Umbrella motion of the bromofluoromethyl radical

Let x measure the pyramidal distortion at C in the bromofluoromethyl radical (SMILES F[CH]Br), as mass-weighted distance from planarity along a relaxed path, in units of 0.86 √u Å. In cm⁻¹, on the whole line,

H = −22.8 d²/dx² + V, V = −2844.2x² + 2643.3x⁴.

V was fitted to B3LYP/def2-TZVPP energies for |x| ≤ 1.0 (rms error 30 cm⁻¹); the rounded numbers define H. Bound the lowest even and odd levels, E₀ and E₁, and their difference δ. All claims are about this model, not about experiment.

Bounds, including derived ones and any figure marked "at most", are rounded outwards (lower ones down, upper ones up). Widths, ratios and the percentage come from the printed numbers.

V has minima of −765.1 at x = ±0.733, with harmonic quantum 720.3. A tangent to V as a function of x² is an oscillator that lies under it:

V ≈ −776.5 + 21.1372x² + 2643.3(x² − 0.542)².

Dropping the last term gives E₀ ≥ −755, from −776.5 + √(22.8·21.1372). That falls short of the best upper bound below by 97% of the zero-point energy, 328.3. The tangent at x² = 0.57 gives E₁ ≥ −673, from −858.8 + 3√(22.8·169.162).

Bazley and Fox keep part of what was dropped: R² ≥ RPR for any projector P. For that take

V = −10573.2 + 7729x² + 2643.3(x² − 2)².

Its oscillator has states |n⟩ at −10573.2 + 419.787(2n + 1), and R = x² − 2 has ⟨n|R|n⟩ = 0.02716(2n + 1) − 2 and ⟨n + 2|R|n⟩ = 0.02716√((n + 1)(n + 2)). The rest of V is 2643.3R². With P on the first N states of a given parity, only finitely many levels move. For N = 1, R|0⟩ = −1.973|0⟩ + 0.03841|2⟩, so the even block is

[134.6, −200.3; −200.3, −8470.4],

with lowest eigenvalue at least −8476; the first unmoved even level is −6795. The smaller of the two bounds E₀, and is still below the tangent bound. Upper ends in the table are Ritz values in the same N + 1 states.

N | E₀ | E₁ | δ | width/final δ | time
1 | [−8476, −53] | [−7638, 20] | [−7585, 8496] | 1200 | 7 ms
2 | [−6801, −197] | [−5965, −206] | [−5768, 6595] | 950 | 7 ms
4 | [−3472, −396] | [−2648, −401] | [−2252, 3071] | 410 | 8 ms
6 | [−454, −436] | [−424.17, −423.62] | [11, 31] | 1.5 | 10 ms
8 | [−436.873, −436.815] | [−423.824, −423.802] | [12.991, 13.071] | 0.0061 | 10 ms
10 | [−436.816311, −436.816279] | [−423.803135, −423.803082] | [13.013144, 13.013229] | 6.5×10⁻⁶ | 10 ms

The two brackets separate at N = 6. At N = 4 the lower bound on E₀ is off by at most 3100 and the upper one by at most 41. The last row also gives E₂ in [35.69882, 35.69901] and E₃ in [228.63518, 228.63546]. Since E₀ < V(0) = 0, the ground state of the bromofluoromethyl radical dips at planarity; the higher eigenvalues of the last row's matrices show that exactly 2 levels lie below the barrier. The splitting is 390.12 to 390.13 GHz. E₃ − E₂ is 15 times δ. The semiclassical estimate 720.3·exp(−2.656)/√(eπ) = 17.3, with the barrier integral at the harmonic level, is 1.33 times δ.

With the same V and other masses, and R chosen afresh for each:

change | kinetic coefficient | N | E₀ | δ | lower end/13.013144
D for H throughout | 15.8 | 10 | [−484.233, −484.232] | [3.9976, 3.9978] | 0.307
T for H throughout | 13.3 | 12 | [−505.136, −505.135] | [2.1162, 2.1163] | 0.163

Gaps and ratios use the printed bounds unless stated. Intermediate decimals and uncertified values are each rounded from full precision. The final bounds are the row N = 10, and the worked block is the row N = 1.